Ground-state bootstrap of a double well coupled to two harmonic modes

On the whole of ℝ³, with ħ = 1, H = ½(p_x² + p_y² + p_z²) + V and
  V = 0.25(x² − 2)² + 2y² + 0.5x²y² + 0.25(z − x²/4)².
Bound the ground energy E₀ on both sides.

Bounds, including derived ones, are rounded outwards (lower ones down, upper ones up). Widths and growth factors come from the printed numbers, and keep two significant digits.

Expanded, V = 0.265625x⁴ + 0.5x²y² − 0.125x²z − x² + 2y² + 0.25z² + 1. The ground state is invariant under y → −y and x → −x. The partial derivatives of V are
  V_x = 1.0625x³ + xy² − 0.25xz − 2x
  V_y = x²y + 4y
  V_z = −0.125x² + 0.5z
Stationarity, ⟨[H, O]⟩ = 0, gives
  O = xp_x: ⟨p_x²⟩ = (17⟨x⁴⟩ + 16⟨x²y²⟩ − 4⟨x²z⟩ − 32⟨x²⟩)/16
  O = yp_y: ⟨p_y²⟩ = ⟨x²y²⟩ + 4⟨y²⟩
  O = zp_z: ⟨p_z²⟩ = −0.125⟨x²z⟩ + 0.5⟨z²⟩
  O = p_z: −0.125⟨x²⟩ + 0.5⟨z⟩ = 0
So E₀ = ⟨ε⟩, with ε = 0.796875x⁴ + 1.5x²y² − 0.3125x²z − 2x² + 4y² + 0.5z² + 1.

Every state has ⟨O†O⟩ ≥ 0, and the ground state also has ⟨O†[H, O]⟩ ≥ 0, as O cannot lower its energy. For O = ∂_x + W, with a polynomial W, these are ⟨P⟩ ≥ 0 and ⟨N⟩ ≥ 0, where
  P = xV_x + W² − W_x, N = ½V_xx − 2WV_x + 0.5|∇W|², and likewise in the other variables.

From below:
  O = ∂_x + 0.2x: P₁ = 1.0625x⁴ + x²y² − 0.25x²z − 1.96x² − 0.2
  O = ∂_y + 2y: P₂ = x²y² + 8y² − 2
  O = ∂_z + 0.7z − 0.2x²: P₃ = 0.04x⁴ − 0.405x²z + 0.99z² − 0.7
  ε − 0.5P₁ − 0.5P₂ − 0.5P₃ = 0.245625x⁴ + 0.5x²y² + 0.015x²z − 1.02x² + 0.005z² + 2.45
This equals 1.3 + 0.5x²y² + vᵀGv, where the positive pivots of G's Gaussian elimination show that it is a sum of squares:
  v = (z, x², 1), G = [0.005, 0.0075, 0; 0.0075, 0.245625, −0.51; 0, −0.51, 1.15], pivots ≈ 0.0050, 0.23, 0.040
Hence E₀ ≥ 1.3.

Give weight 1 to x and y and weight 2 to z and each momentum. Both conditions, for all O up to a total weight, and stationarity, for products of two such O, form a semidefinite program in the moments. Its least and greatest ⟨H⟩ bound E₀, and its duals are checked exactly. The width between the bounds is relative to the zero-point energy, E₀ − min V ≈ 2.19.

constraints | free moments | lower | upper | width | seconds
⟨V⟩ with position moments only | 9 | 0 | none | — | 0.06
weight 2, without ⟨O†[H, O]⟩ ≥ 0 | 8 | 1.41 | none | — | 0.07
weight 2 (10 operators) | 8 | 1.41 | 2.43 | 0.47 | 0.1
weight 3 (22 operators) | 21 | 2.162 | 2.36 | 0.090 | 0.2
weight 4 (49 operators) | 41 | 2.19354 | 2.1956 | 9.4×10⁻⁴ | 0.6
weight 5 (91 operators) | 84 | 2.1936906 | 2.1936939 | 1.5×10⁻⁶ | 5
weight 6 (168 operators) | 137 | 2.19369219 | 2.19369221 | 9.1×10⁻⁹ | 38

Trial states give E₀ ≤ 2.2029 (Hartree product) and E₀ ≤ 2.19369313 (24 oscillator states a variable). The bootstrap's upper bound passes the first at weight 4.

With constraints left out at weight 4, each bound's distance from the opposite end of the best interval, [2.19369219, 2.19369221], grows by the factor in brackets:

restriction | lower | upper
no O above weight 2 mixes variables | 2.178 (×100) | 2.291 (×51)
⟨O†O⟩ only to weight 3 | 2.1888 (×32) | 2.248 (×28)
no O of weight 4 acts on x | 2.162 (×210) | 2.35 (×82)
no O of weight 4 acts on y | 2.1926 (×7.2) | 2.223 (×15)
no O of weight 4 acts on z | 2.19317 (×3.4) | 2.247 (×28)

The same constraints bound other means. The further columns are uncertified.

mean of | certified at weight 4 | a loose optimum at weight 2, without ⟨O†[H, O]⟩ ≥ 0 | Hartree product state
z | [0.2559, 0.2572] | 0.51 | 0.25
x² | [1.0237, 1.0286] | 2.06 | 1.01
y² | [0.22517, 0.22529] | 0.25 | 0.22
z² | [0.78621, 0.78690] | 0.97 | 0.77
x²y² | [0.21430, 0.21525] | 0 within 10⁻⁴ | 0.23
y²z² | [0.17613, 0.17621] | not fixed | 0.17
x²z² | [0.8566, 0.8615] | not fixed | 0.78
x⁴ | [2.175, 2.189] | 4.24 | 2.11
p_x² | [0.3914, 0.3969] | 0.12 | 0.39

The covariance of x² and y² is in [−0.0175, −0.0152], so they are anticorrelated. O = x + 0.07xz − 0.08x³ − 0.02xy² has zero mean, ⟨O[H, O]⟩ ≤ 0.3302 and ⟨O²⟩ ≥ 0.7518, so E₁ − E₀ ≤ 0.440 (diagonalization gives 0.429). The variance of x is at least 1.023, so the dipole sum rule makes its polarizability at least 4 × 1.023² ≥ 4.186.